Ising model on the half-garnet lattice, with J₁, J₂, J₃, J₄ and h

The infinite half-garnet lattice has sites (3,0,−2), (2,1,0), (−2,3,0), (0,2,1), (1,0,2), (0,−2,3), repeated with periods (4,4,4), (4,−4,4) and (−4,4,4), with metric R² = x² + y² + z². Each site has a spin σ = ±1, and H = Σ J σᵢσⱼ − Σ h σᵢ, counting each pair once, with couplings labelled by symmetry class.

class | R² | example | pairs per site
1 | 6 | (2,1,0) to (0,2,1) | 2
2 | 20 | (2,1,0) to (−2,3,0) | 2
3 | 22 | (−2,3,0) to (1,0,2) | 2
4 | 38 | (6,3,0) to (1,0,2) | 4

Bound the ground-state energy per site, E₀, for (J₁, J₂, J₃, J₄, h) = (8, 7, 9, 5, 16), (6, 3, 1, 3, 48), (20, 1, −3, 2, 59) and (20, 22, 21, −5, 151).

With spatial averages M = ⟨σ⟩ and C = ⟨σᵢσⱼ⟩, the energy per site is E = 2J₁C₁ + 2J₂C₂ + 2J₃C₃ + 4J₄C₄ − hM. An inequality that holds in every state of a small cluster can be averaged over all the cluster's symmetry images. That makes it a linear constraint on these moments in any configuration, periodic or not. Below, a, b, c, … are the values on a cluster's sites, in order, and brackets give the classes of their pairs. Each step adds a constraint that the last optimum violates, and minimizes E again. The steps were picked from a wider search, with the final certificate known.

For (8, 7, 9, 5, 16), E = −16M + 16C₁ + 14C₂ + 18C₃ + 20C₄. Term by term, E ≥ −84 at the moments (M, C₁, C₂, C₃, C₄) = (1, −1, −1, −1, −1).
On the pair a (−2,3,0), b (1,0,2) [in class 3], L₁ = ⟨(1−a)(1−b)⟩ = 1 − 2M + C₃ ≥ 0. It was −2 at the last optimum; now linear programming gives E ≥ −68 at (0, −1, −1, −1, −1).
On the triangle a (3,0,−2), b (−2,3,0), c (1,0,2) [ac in class 2; bc in 3; ab in 4], ⟨(a+b+c)²⟩ = 3 + 2C₂ + 2C₃ + 2C₄ ≥ 1, as the sum is odd, so L₂ = 1 + C₂ + C₃ + C₄ ≥ 0. It was −2; now E ≥ −48 at (1, −1, −1, 1, −1).
On (2,1,0), (−2,3,0) [in class 2], L₃ = ⟨(1−a)(1−b)⟩ = 1 − 2M + C₂ ≥ 0. It was −2; now E ≥ −44 at (1/2, −1, 0, 0, −1).
On (3,0,−2), (2,1,0), (0,2,1) [ab, bc in 1; ac in 3], (a+b+c)² ≥ 1 gives L₄ = 1 + 2C₁ + C₃ ≥ 0. It was −1; now E ≥ −36 at (1/2, −1/2, 0, 0, −1).
On (3,0,−2), (−2,3,0), (0,−2,3) [all pairs in class 4], (a+b+c)² ≥ 1 gives L₅ = 1 + 3C₄ ≥ 0. It was −2; now E ≥ −28 at (1/3, −1/3, −1/3, −1/3, −1/3).
On the tetrahedron a (2,1,0), b (−2,3,0), c (1,0,2), d (−1,4,2) [ac, bd in 1; ab, cd in 2; ad, bc in 3], ⟨(a+b+c+d−1)²⟩ = 5 − 8M + 4C₁ + 4C₂ + 4C₃ ≥ 1, so L₆ = 1 − 2M + C₁ + C₂ + C₃ ≥ 0. It was −2/3; now E ≥ −68/3 at (1/9, −1/9, 1/9, −7/9, −1/3).
On the tetrahedron a (3,0,−2), b (−2,3,0), c (0,2,1), d (1,0,2) [bc, cd in 1; ad in 2; ac, bd in 3; ab in 4], ⟨(a+b+c+d−1)²⟩ = 5 − 8M + 4C₁ + 2C₂ + 4C₃ + 2C₄ ≥ 1, so L₇ = 2 − 4M + 2C₁ + C₂ + 2C₃ + C₄ ≥ 0. It was −4/9, but (0, −1/3, −1/3, −1/3, −1/3) still reaches −68/3.
On a (3,0,−2), b (2,1,0), c (−2,3,0), d (0,2,1), e (0,−2,3) [ab, bd, cd in 1; bc, de in 2; ad, be in 3; ac, ae, ce in 4], ⟨(a+b+c+d+e)²⟩ = 5 + 6C₁ + 4C₂ + 4C₃ + 6C₄ ≥ 1, so L₈ = 2 + 3C₁ + 2C₂ + 2C₃ + 3C₄ ≥ 0. It was −4/3; now E ≥ −172/9 at (2/9, 1/9, −1/3, −1/3, −1/3).
The certificate is E + 172/9 = (14/3)L₂ + (10/9)L₅ + 4L₇ + (8/3)L₈, in which no term is negative. From above, a search of periodic cells suggests σ = −1 only where z ≡ 0, 1, 5 mod 6 (18-site cell). Per cell 16 of 36, 16 of 36, 32 of 36 and 48 of 72 pairs are antiparallel, and the moments are (1/9, 1/9, 1/9, −7/9, −1/3), so E₀ = −172/9.
Relative to the ordering energy (a uniformly random configuration’s energy minus this one’s), 172/9, the gap went 340%, 256%, 151%, 130%, 88%, 47%, 19%, 19%, 0, and dropping one constraint reopens it to 19% (L₂), 12% (L₅), 4.7% (L₇) or 19% (L₈). The simpler choice of σ = −1 only where x + y − z ≡ 3 mod 4 (6-site cell) has moments (0, 0, −1, 0, 0), so the certificate's nonzero terms are L₅ = 1 and L₇ = 1, and it lies (10/9)·1 + 4·1 = 46/9 above the lower bound.

For (6, 3, 1, 3, 48), E = −48M + 12C₁ + 6C₂ + 2C₃ + 12C₄. With L₁ to L₈, E ≥ −48 at (1, −1/3, 1, 1, −1/3).
On (6,3,0), (1,0,2) [in class 4], L₉ = ⟨(1−a)(1−b)⟩ = 1 − 2M + C₄ ≥ 0. It was −4/3; now E ≥ −40 at (1, −1, 1, 1, 1).
On (2,1,0), (0,2,1) [in class 1], L₁₀ = ⟨(1−a)(1−b)⟩ = 1 − 2M + C₁ ≥ 0. It was −2; now E ≥ −76/3 at (1/3, −1/3, −1/3, 1/3, −1/3).
On the tetrahedron a (2,1,0), b (−2,3,0), c (0,2,1), d (1,0,2) [ac, ad, bc, cd in 1; ab in 2; bd in 3], ⟨(a+b+c+d−1)²⟩ = 5 − 8M + 8C₁ + 2C₂ + 2C₃ ≥ 1, so L₁₁ = 2 − 4M + 4C₁ + C₂ + C₃ ≥ 0. It was −2/3; now E ≥ −24 at (1/2, 0, 0, 0, 0).
On a (3,0,−2), b (2,1,0), c (−2,3,0), d (0,2,1), e (1,0,2), f (0,−2,3) [ab, bd, be, cd, de, ef in 1; ae, bc, df in 2; ad, bf, ce in 3; ac, af, cf in 4], ⟨(a+b+c+d+e+f−3)²⟩ = 15 − 36M + 12C₁ + 6C₂ + 6C₃ + 6C₄ ≥ 1, so L₁₂ = 7 − 18M + 6C₁ + 3C₂ + 3C₃ + 3C₄ ≥ 0. It was −2, but (1/3, −1/3, −1/3, 1, −1/3) still reaches −24.
On a (−4,−2,−3), b (−3,−4,−2), c (−5,0,−2), d (−4,2,−1), e (0,2,1), f (−1,−4,2), g (1,0,2), k (0,−2,3), add these lines, whose means follow the arrows:
  −2(a + b + c + d + e + f + g + k) → −16M
  ab + ac + cd + eg + fk + gk → 6C₁
  ad + bc + bf + de + ek + fg → 6C₂
  af + bk + ce + dg → 4C₄
Over 2⁸ states the least sum is −8, so L₁₃ = 4 − 8M + 3C₁ + 3C₂ + 2C₄ ≥ 0. It was −4/3; now E ≥ −68/3 at (1/2, 0, 0, 2/3, 0).
The certificate is E + 68/3 = L₃ + 8L₉ + 5L₁₀ + (2/3)L₁₂ + L₁₃. Take σ = −1 only at (0,−2,−5), (3,0,−2), (−6,1,0), (6,3,0), (0,2,1), (−1,−4,2), (2,−1,4), (4,2,7), (1,0,10), with periods (8,0,−8), (0,8,−8), (8,8,8) (36-site cell). Per cell 36 of 72, 36 of 72, 12 of 72 and 72 of 144 pairs are antiparallel, which matches the optimum, so E₀ = −68/3.
Relative to the ordering energy, 68/3, the gap went 112%, 76%, 12%, 5.9%, 5.9%, 0, and dropping one constraint reopens it to 5.9% (L₃), 41% (L₉), 5.9% (L₁₀), 5.9% (L₁₂) or 5.9% (L₁₃). For general couplings the multipliers are (4J₂ + 3h − 12J₁ − 4J₃ − 24J₄)/8 on L₃, (8J₄ + h − 4J₁ − 4J₂ − 4J₃)/4 on L₉, (4J₁ − 12J₂ − 20J₃ − 24J₄ + 3h)/8 on L₁₀, 2J₃/3 on L₁₂ and (4J₁ + 4J₂ − 4J₃ + 8J₄ − h)/8 on L₁₃. Varying J₄ alone, the proof holds for 2 ≤ J₄ ≤ 10/3. Below 2 the structure is beaten by σ = −1 only where x ≡ 1 mod 4 (6-site cell), with moments (2/3, 1/3, 1/3, 1/3, 1/3).

For (20, 1, −3, 2, 59), E = −59M + 40C₁ + 2C₂ − 6C₃ + 8C₄. With L₁ to L₁₃, E ≥ −140/3 at (0, −1, 1, 1, −1/3).
On (2,1,0), (0,2,1), (1,0,2) [all pairs in class 1], (a+b+c)² ≥ 1 gives L₁₄ = 1 + 3C₁ ≥ 0. It was −2; now E ≥ −373/9 at (1/3, −1/3, 1/9, 1, −1/3).
On (2,1,0), (−2,3,0), (1,0,2) [ac in 1; ab in 2; bc in 3], (a−b+c)² ≥ 1 gives L₁₅ = 1 + C₁ − C₂ − C₃ ≥ 0. It was −4/9; now E ≥ −349/9 at (1/3, −1/3, 1/9, 5/9, −1/3).
On the tetrahedron a (−2,−5,0), b (−6,1,0), c (0,2,1), d (1,0,2) [cd in 1; ad in 4; bc in a further class 4′, with R² = 38; ab in a further class 6, with R² = 52; ac, bd in a further class 7, with R² = 54], ⟨(a−b+c+d−1)²⟩ = 5 − 4M + 2C₁ + 2C₄ − 2C₄′ − 2C₆ ≥ 1, so 2 − 2M + C₁ + C₄ − C₄′ − C₆ ≥ 0. On a (3,0,−2), b (4,2,−1), c (−2,3,0), d (1,0,2), e (−1,4,2) [ab, ce in 1; ad, de in 2; bd, cd in 3; ac, be in 4; bc in 4′; ae in a further class 5, with R² = 48], ⟨(a+b+c−d+e)²⟩ = 5 + 4C₁ − 4C₂ − 4C₃ + 4C₄ + 2C₄′ + 2C₅ ≥ 1, so 2 + 2C₁ − 2C₂ − 2C₃ + 2C₄ + C₄′ + C₅ ≥ 0. On a (3,0,−2), b (−3,4,−2), c (−2,3,0), d (0,2,1), e (1,0,2) [bc, cd, de in 1; ae in 2; ad, bd, ce in 3; ac in 4; be in 5; ab in 6], ⟨(a+b+c−d−e)²⟩ = 5 + 2C₁ − 2C₂ − 6C₃ + 2C₄ − 2C₅ + 2C₆ ≥ 1, so 2 + C₁ − C₂ − 3C₃ + C₄ − C₅ + C₆ ≥ 0. Adding these three cancels C₄′, C₅ and C₆ and leaves L₁₆ = 6 − 2M + 4C₁ − 3C₂ − 5C₃ + 4C₄ ≥ 0. It was −4/9; now E ≥ −115/3 at (1/3, −1/3, 0, 2/3, −1/6).
The certificate is E + 115/3 = (41/2)L₁₀ + 2L₁₃ + (17/6)L₁₄ + L₁₅ + L₁₆. Take σ = −1 only at (2,−1,−4), (−3,4,−2), (4,2,−1), (−2,−5,0), (−6,1,0), (0,2,1), (7,4,2), (0,−2,3), (−2,5,4), (4,6,5), (3,0,6), (1,0,10), with periods (8,0,−8), (0,8,−8), (8,8,8) (36-site cell). Per cell 48 of 72, 36 of 72, 12 of 72 and 84 of 144 pairs are antiparallel, which matches the optimum, so E₀ = −115/3.
Relative to the ordering energy, 115/3, the gap went 22%, 8.1%, 1.2%, 0, and dropping one constraint reopens it to 4.5% (L₁₀), 3.5% (L₁₃), 0.39% (L₁₅) or 1.2% (L₁₆). Dropping just L₁₄ costs nothing. As M = 1/3 − (1/2)L₁₀ + (1/6)L₁₄, any configuration within ε of E₀ has 1/3 − (1/41)ε ≤ M ≤ 1/3 + (1/17)ε.

For (20, 22, 21, −5, 151), E = −151M + 40C₁ + 44C₂ + 42C₃ − 20C₄. With L₁ to L₁₆, E ≥ −191/2 at (1/2, 0, 0, 0, 1).
On the tetrahedron a (−1,−4,2), b (−4,−2,−3), c (−2,3,0), d (2,1,0) [cd in 2; ab, bc, da in 4], one of a = b, b = c, c ≠ d, d = a must fail. Their failure rates obey 3(1 − C₄)/2 + (1 + C₂)/2 ≥ 1, or L₁₇ = 2 + C₂ − 3C₄ ≥ 0. It was −1; now E ≥ −533/6 at (1/2, 0, 0, 0, 2/3).
On a (3,0,−2), b (4,2,−1), c (2,1,0), d (0,2,1), e (1,0,2) [ab, ac, bc, cd, ce, de in 1; ae, bd in 2; ad, be in 3], ⟨(a+b+c+d+e−2)²⟩ = 9 − 20M + 12C₁ + 4C₂ + 4C₃ ≥ 1, so L₁₈ = 2 − 5M + 3C₁ + C₂ + C₃ ≥ 0. It was −1/2; now E ≥ −251/3 at (3/7, 1/7, −1/7, −1/7, 13/21).
On a cluster of 16 sites, optimized weights (not listed), checked on all 2¹⁶ states, give L₁₉ = 60 − 50M − 20C₁ + 32C₂ + 25C₃ − 47C₄ ≥ 0. It was −32/21; now E ≥ −27313/329 at (3/7, 1/7, −1/7, −1/7, 193/329).
The certificate is E + 27313/329 = (4064/329)L₁ + (3742/329)L₃ + (1401/329)L₆ + (4853/329)L₁₈ + (20/47)L₁₉. Take σ = −1 only at (1,0,−6), (0,6,−5), (−2,3,0), (6,3,0), (0,2,1), (3,0,6), with periods (4,4,4), (8,0,−8), (−4,12,−4) (24-site cell). Per cell 20 of 48, 24 of 48, 24 of 48 and 20 of 96 pairs are antiparallel, and the moments are (1/2, 1/6, 0, 0, 7/12), so −27313/329 ≤ E₀ ≤ −161/2. The gap, (1401/329)·(1/6) + (20/47)·(17/4) = 1657/658, comes from L₆ = 1/6 and L₁₉ = 17/4. The search did not close it.
Relative to the ordering energy, 161/2, the gap went 19%, 10%, 3.9%, 3.1%, and dropping one constraint widens it to 9.8% (L₁), 7.3% (L₃), 5.4% (L₆), 10% (L₁₈) or 3.9% (L₁₉). The simpler choice of σ = −1 only where 2x − y − z ≡ 0, 9, 11, 13, 15 mod 24 (18-site cell) has moments (1/3, −1/9, 1/9, −1/9, 5/9), so the certificate's nonzero terms are L₁ = 2/9, L₃ = 4/9, L₆ = 2/9 and L₁₉ = 182/9, and it lies (4064/329)·(2/9) + (3742/329)·(4/9) + (1401/329)·(2/9) + (20/47)·(182/9) = 17126/987 above the lower bound.

The searches whose results were kept took 3 s.